Anticommuting sets for a compass model on an infinite decorated chain of three sites per cell

Each site has a spin ½ with Pauli matrices X, Y, Z, and a string is a product of these. H is the sum of h over all shifts of the site numbers by multiples of 3. Enclose the ground-state energy per cell, e₀, for
  (a) h = −Y₁Y₂ − Z₁Z₃ − X₂X₅ − 2Z₂Z₆ − X₃X₆
  (b) h = 3Z₁Z₂ + 4Y₁Y₃ + 4X₂X₅ + 4Z₂Z₆ + 3X₃X₆
  (c) h = X₁X₂ + Y₁Y₃ + Y₂Y₅ + Z₂Z₆ + X₃X₆

Bounds are rounded outwards (lower ones down, upper ones up). Percentages come from the rounded numbers as printed.

(a) Giving each term its own lowest eigenvalue, e₀ ≥ −6. After averaging the state over shifts, a string and its shifts have the same mean. These terms anticommute:
  Y₁Y₂ with Z₁Z₃, X₂X₅, Z₂Z₆
  Z₁Z₃ with X₃X₆
  X₂X₅ with Z₂Z₆, Y₄Y₅, Z₅Z₉
  Z₂Z₆ with X₃X₆, X₆X₉
  X₃X₆ with Z₄Z₆
A sum Σ aP of mutually anticommuting strings squares to Σ a², so it is at least −√(Σ a²). Splitting the terms into such groups,
  −Y₁Y₂ − X₂X₅ − 2Z₂Z₆ ≥ −√(1 + 1 + 4) = −√6
  −Z₁Z₃ − X₃X₆ ≥ −√(1 + 1) = −√2
and e₀ ≥ −√2 − √6 ≥ −3.8638.

Putting a = ⟨P⟩ gives Σ⟨P⟩² ≤ 1 on any such set. These inequalities can be added with weights, even where the sets overlap. The weighted sets
  4 × {Z₁Z₃, X₃X₆}
  7 × {Y₁Y₂, X₂X₅, Z₂Z₆}
  1 × {Z₂Z₆, X₃X₆}
add up to 7⟨Y₁Y₂⟩² + 4⟨Z₁Z₃⟩² + 7⟨X₂X₅⟩² + 8⟨Z₂Z₆⟩² + 5⟨X₃X₆⟩² ≤ 12. By Cauchy–Schwarz, with each squared coupling divided by its coefficient in that sum,
  ⟨h⟩² ≤ 12·(1/7 + 1/4 + 1/7 + 4/8 + 1/5) = 519/35,
so e₀ ≥ −3.8508.

For an upper bound, take these blocks side by side (unnormalized, with Z = 1 on ↑), repeated every six sites:
  6|↑↓↓⟩ + |↓↑↓⟩ on sites 1, 2 and 6, with ⟨Z₁⟩ = ⟨Z₂Z₆⟩ = 35/37, ⟨X₂⟩ = ⟨X₆⟩ = 0, ⟨Z₆⟩ = −1, ⟨Y₁Y₂⟩ = 12/37
  |↑↓↑⟩ + 6|↓↑↑⟩ on sites 4, 5 and 9, with ⟨Z₄⟩ = −35/37, ⟨X₅⟩ = ⟨X₉⟩ = 0, ⟨Z₉⟩ = 1, ⟨Y₄Y₅⟩ = 12/37, ⟨Z₅Z₉⟩ = 35/37
A term's mean is the product of its parts' means in the blocks. The terms of h and of its shift by 3 give e₀ ≤ [−12/37 − 35/37 − 2·(35/37) − 12/37 − (−35/37)·(−1) − 2·(35/37)]/2 = −117/37 ≤ −3.1621.

Hence −3.8508 ≤ e₀ ≤ −3.1621, a gap of 22% of the trial energy's depth below the spectrum's mean (at 0). A ring of 12 sites gives −3.411 (uncertified).

(b) Term by term, e₀ ≥ −18. These terms anticommute:
  Z₁Z₂ with Y₁Y₃, X₂X₅
  Y₁Y₃ with X₃X₆
  X₂X₅ with Z₂Z₆, Z₄Z₅, Z₅Z₉
  Z₂Z₆ with X₃X₆, Y₄Y₆, X₆X₉
  X₃X₆ with Y₄Y₆
Grouping the terms,
  3Z₁Z₂ + 4X₂X₅ ≥ −√(9 + 16) = −5
  3X₃X₆ + 4Z₂Z₆ + 4Y₄Y₆ ≥ −√(9 + 16 + 16) = −√41
and e₀ ≥ −5 − √41 ≥ −11.4032.

For an upper bound, take these blocks side by side, repeated every six sites:
  4|↑↑↑⟩ + 5|↑↑↓⟩ − |↑↓↑⟩ + 2|↑↓↓⟩ − 4|↓↑↑⟩ − 3|↓↑↓⟩ + |↓↓↑⟩ − |↓↓↓⟩ on sites 2, 4 and 6, with ⟨X₂⟩ = −68/73, ⟨Z₂⟩ = 19/73, ⟨Z₄⟩ = 59/73, ⟨X₆⟩ = 58/73, ⟨Z₂Z₆⟩ = −19/73, ⟨Y₄Y₆⟩ = −40/73
  3|↑↑↑⟩ − 4|↑↓↑⟩ + 6|↑↓↓⟩ + 6|↓↑↑⟩ − 7|↓↓↑⟩ + 6|↓↓↓⟩ on sites 5, 7 and 9, with ⟨X₅⟩ = 82/91, ⟨Z₅⟩ = ⟨Z₅Z₉⟩ = −30/91, ⟨Z₇⟩ = −46/91, ⟨X₉⟩ = −66/91, ⟨Y₇Y₉⟩ = −54/91
The terms of h and of its shift by 3 give e₀ ≤ [3·(−46/91)·(19/73) + 4·(−54/91) + 4·(−68/73)·(82/91) + 4·(−19/73) + 3·(−66/91)·(58/73) + 3·(59/73)·(−30/91) + 4·(−40/73) + 4·(82/91)·(−68/73) + 4·(−30/91) + 3·(58/73)·(−66/91)]/2 ≤ −9.1458.

Hence −11.4032 ≤ e₀ ≤ −9.1458, a gap of 25% of the trial energy's depth below the spectrum's mean (at 0). A ring of 12 sites gives −9.915.

(c) Term by term, e₀ ≥ −5. These terms anticommute:
  X₁X₂ with Y₁Y₃, Y₂Y₅, Z₂Z₆
  Y₁Y₃ with X₃X₆
  Y₂Y₅ with Z₂Z₆, X₄X₅, Z₅Z₉
  Z₂Z₆ with X₃X₆, Y₄Y₆, X₆X₉
  X₃X₆ with Y₄Y₆
Grouping the terms,
  X₁X₂ + Y₂Y₅ ≥ −√(1 + 1) = −√2
  X₃X₆ + Z₂Z₆ + Y₄Y₆ ≥ −√(1 + 1 + 1) = −√3
and e₀ ≥ −√2 − √3 ≥ −3.1463.

The weighted sets
  1 × {X₁X₂, Y₂Y₅, Z₂Z₆}
  1 × {Z₂Z₆, X₃X₆, Y₄Y₆}
add up to ⟨X₁X₂⟩² + ⟨Y₁Y₃⟩² + ⟨Y₂Y₅⟩² + 2⟨Z₂Z₆⟩² + ⟨X₃X₆⟩² ≤ 2. By Cauchy–Schwarz,
  ⟨h⟩² ≤ 2·(1 + 1 + 1 + 1/2 + 1) = 9,
so e₀ ≥ −3.

For an upper bound, take these blocks side by side, repeated every six sites:
  2|↑↑⟩ + 3|↑↓⟩ − 3|↓↑⟩ − 2|↓↓⟩ on sites 1 and 3, with ⟨X₁⟩ = −12/13, ⟨X₃⟩ = 12/13, ⟨Z₃⟩ = 0, ⟨Y₁Y₃⟩ = −5/13
  (2 + i)|↑↑⟩ − 3|↑↓⟩ + 3i|↓↑⟩ + (−1 − 2i)|↓↓⟩ on sites 2 and 6, with ⟨X₂⟩ = ⟨Y₆⟩ = 3/7, ⟨Y₂⟩ = 6/7, ⟨X₆⟩ = −6/7, ⟨Z₂Z₆⟩ = −2/7
  3|↑↑⟩ − 2i|↑↓⟩ − 2i|↓↑⟩ − 3|↓↓⟩ on sites 4 and 5, with ⟨Y₄⟩ = ⟨Y₅⟩ = −12/13, ⟨Z₅⟩ = 0, ⟨X₄X₅⟩ = −5/13
The terms of h and of its shift by 3 give e₀ ≤ [(−12/13)·(3/7) − 5/13 + (6/7)·(−12/13) − 2/7 + (12/13)·(−6/7) − 5/13 + (−12/13)·(3/7) + (−12/13)·(6/7) + (−6/7)·(12/13)]/2 = −228/91 ≤ −2.5054.

Hence −3 ≤ e₀ ≤ −2.5054, a gap of 20% of the trial energy's depth below the spectrum's mean (at 0). A ring of 12 sites gives −2.719.